Casimir bounds for spins 1/2 on a 7-site fragment of the triangular lattice

All 7 sites have spin s = 1/2. H = Σ J Sᵢ·Sⱼ over 9 bonds:
J = 1 on 1–2, 1–3, 2–3, 2–4, 2–5, 3–5, 4–5, 5–6, 6–7
Bound E₀, the lowest of its 128 energies, by splitting H into solvable pieces.

Bounds are rounded outwards (lower ones down, upper ones up). Gaps, the slack and its shares come from the printed numbers.

If H is a sum of pieces, E₀ is at least the sum of their lowest eigenvalues. S(A) sums the spins on the sites A, so S(A)² = Σ s(s+1) + 2Σ Sᵢ·Sⱼ. Two such spins of sizes a and b, coupled to c (written a ⊗ b → c), have S(A)·S(B) = [c(c+1) − a(a+1) − b(b+1)]/2.

Minimizing each bond, E₀ ≥ −9×(1/2)×(1/2 + 1) = −6.75. That would need S₂·S(1,3,4,5) = −4×0.75 = −3, below its minimum −1.5.

A star is a site with some of its neighbours. A linear program shares the couplings among stars:
  0.5 S₂·S(1,3,4,5) ≥ −0.5×(1/2)×(2 + 1) = −0.75
  0.5 S₃·S(1,2,5) ≥ −0.5×(1/2)×(3/2 + 1) = −0.625
  0.5 S₅·S(2,3,4) ≥ −0.5×(1/2)×(3/2 + 1) = −0.625
  0.5 S₁·S(2,3) ≥ −0.5×(1/2)×(1 + 1) = −0.5
  0.5 S₄·S(2,5) ≥ −0.5×(1/2)×(1 + 1) = −0.5
  S₆·S(5,7) ≥ −(1/2)×(1 + 1) = −1
Pairs in several pieces get their full J: 2×0.5 = 1 on 1–2, 1–3, 2–3, 2–4, 2–5, 3–5, 4–5. So E₀ ≥ −0.75 − 0.625 − 0.625 − 0.5 − 0.5 − 1 = −4. No weights do better: ⟨Sᵢ·Sⱼ⟩ = −0.5 on 1–2, 1–3, 2–4, 3–5, 4–5; −0.25 on 2–3, 2–5, 5–6; −0.75 on 6–7 obeys all such inequalities at this energy. But it makes S(1,2,3)² = 2.25 + 2×(−2×0.5 − 0.25) = −0.25, below its minimum 0.75.

Adding triangles:
  0.5 S(1,2,3)² ≥ 0.5×(1/2)×(3/2) = 0.375
  0.5 S(2,4,5)² ≥ 0.5×(1/2)×(3/2) = 0.375
  S₆·S(5,7) ≥ −(1/2)×(1 + 1) = −1
  S₃·S₅ ≥ −(1/2)×(1/2 + 1) = −0.75
Subtract the squares' s(s+1) terms, 3×0.75 = 2.25. So E₀ ≥ 0.375 + 0.375 − 1 − 0.75 − 2.25 = −3.25. Bicliques such as S(1,5)·S(2,3) gain nothing.

S(A)², S(B)² and S(A)·S(B) commute, so mixed pieces are solvable too, bonded or not:
  (3/8) S(1…5)² ≥ (3/8)×(1/2)×(3/2) = 9/32
  −(1/2) S₁·S(4,5) + (1/8) S(4,5)² is least at 1/2 ⊗ 1 → 3/2: −(1/2)×(1/2) + (1/8)×2 = 0
  (1/8) S(1,2,4)² ≥ (1/8)×(1/2)×(3/2) = 3/32
  (1/8) S(2,3,5)² ≥ (1/8)×(1/2)×(3/2) = 3/32
  −(1/2) S₄·S(1,3) + (1/8) S(1,3)² is least at 1/2 ⊗ 1 → 3/2: −(1/2)×(1/2) + (1/8)×2 = 0
  (1/2) S(5,6,7)² ≥ (1/2)×(1/2)×(3/2) = 3/8
  −(1/4) S₁·S₅ ≥ −(1/4)×(1/2)×(1/2) = −1/16
  −(1/4) S₃·S₄ ≥ −(1/4)×(1/2)×(1/2) = −1/16
  −S₅·S₇ ≥ −(1/2)×(1/2) = −1/4
Pairs in several pieces get their full J: 3/4 + 1/4 = 1 on 1–2, 1–3, 2–3, 2–4, 2–5, 3–5, 4–5; 3/4 + 1/4 − 2×1/2 = 0 on 1–4; 3/4 − 1/4 − 1/2 = 0 on 1–5, 3–4; 1 − 1 = 0 on 5–7. Subtract the squares' s(s+1) terms, (37/8)×(3/4) = 111/32. So E₀ ≥ 9/32 + 3/32 + 3/32 + 3/8 − 1/16 − 1/16 − 1/4 − 111/32 = −3.

Any state's mean energy bounds E₀ from above. A collinear state with 2, 3, 6 down frustrates 2–3, 4–5 and gives −7×0.25 + 2×0.25 = −1.25. In a coupled state Sᵢ acts as gᵢS(A) (projection theorem), with g = 1 at first. Joining A to B adds the energy K times the product S(A)·S(B), where K = Σ J gᵢgⱼ over the bonds between them:
  Align S(5,7) to 1: g = 1/2.
  S(5,7) with S₆, 1 ⊗ 1/2 → 1/2: product (0.75 − 2 − 0.75)/2 = −1, K = 2×1×(1/2) = 1, energy −1; g scales by (2 − 1)/0.75 = 4/3 and −1/3.
  S₁ with S(5,6,7), 1/2 ⊗ 1/2 → 1: product (2 − 0.75 − 0.75)/2 = 0.25, K = 0, energy 0; g scales by 1/2 and 1/2.
  S(1,5,6,7) with S₃, 1 ⊗ 1/2 → 1/2: product (0.75 − 2 − 0.75)/2 = −1, K = 1×(1/2) + 1×(1/3) = 5/6, energy −5/6; g scales by (2 − 1)/0.75 = 4/3 and −1/3.
  S(1,3,5,6,7) with S₄, 1/2 ⊗ 1/2 → 1: product (2 − 0.75 − 0.75)/2 = 0.25, K = 1×(4/9) = 4/9, energy 1/9; g scales by 1/2 and 1/2.
  S(1,3…7) with S₂, 1 ⊗ 1/2 → 1/2: product (0.75 − 2 − 0.75)/2 = −1, K = 1×(1/3) + 1×(−1/6) + 1×(1/2) + 1×(2/9) = 8/9, energy −8/9.
So E₀ ≤ −1 − 5/6 + 1/9 − 8/9 = −47/18, with S = 1/2.

method | certified E₀ | relative gap to −2.8271
9 bonds | ≥ −6.7500 | 139%
+ 29 stars | ≥ −4.0000 | 41%
+ 3 triangles | ≥ −3.2500 | 15%
+ 2 bicliques | ≥ −3.2500 | 15%
9 pieces as above | ≥ −3.0000 | 6.1%
best mixed pieces found (0.1 s) | ≥ −2.9976 | 6.0%
SDP, ⟨O†O⟩ ≥ 0 for O linear in the spins (21 moments, <0.1 s) | ≥ −4.3984 | 56%
SDP, O quadratic (126 moments, <0.1 s) | ≥ −2.8444 | 0.61%
collinear | ≤ −1.2500 | 56%
coupled | ≤ −2.6111 | 7.6%
diagonalization (blocks ≤ 14, <0.1 s) | −2.8272 to −2.8271 | 0

Uncertified ⟨Sᵢ·Sⱼ⟩ in the ground state (coupled state in brackets): −0.353 (−0.333) on 1–2, −0.235 (−0.500) on 1–3, −0.087 (0.167) on 2–3, −0.489 (−0.500) on 2–4, −0.052 (−0.222) on 2–5, −0.539 (−0.333) on 3–5, −0.139 (0.111) on 4–5, −0.265 (−0.500) on 5–6, −0.668 (−0.500) on 6–7. The last split's slack, −2.8271 + 3 = 0.1729, divides among its pieces by how far their means in that state (from unrounded correlations) exceed their minima:
piece | mean | minimum | share
−S₅·S₇ | −0.185 | −0.25 | 38%
0.375 S(1…5)² | 0.3085 | 9/32 | 16%
−0.25 S₃·S₄ | −0.040 | −0.0625 | 13%
−0.25 S₁·S₅ | −0.0445 | −0.0625 | 10%
0.125 S(2,3,5)² | 0.1116 | 3/32 | 10%
−0.5 S₁·S(4,5) + 0.125 S(4,5)² | 0.0174 | 0 | 10%
−0.5 S₄·S(1,3) + 0.125 S(1,3)² | 0.0028 | 0 | 2%
0.5 S(5,6,7)² | 0.3770 | 0.375 | 1%
0.125 S(1,2,4)² | 0.09407 | 3/32 | <0.5%

Diagonalization finds S = 1/2 for the ground state. It puts other total spins, led by 3/2, above −2.0249, so at least 0.8022 higher.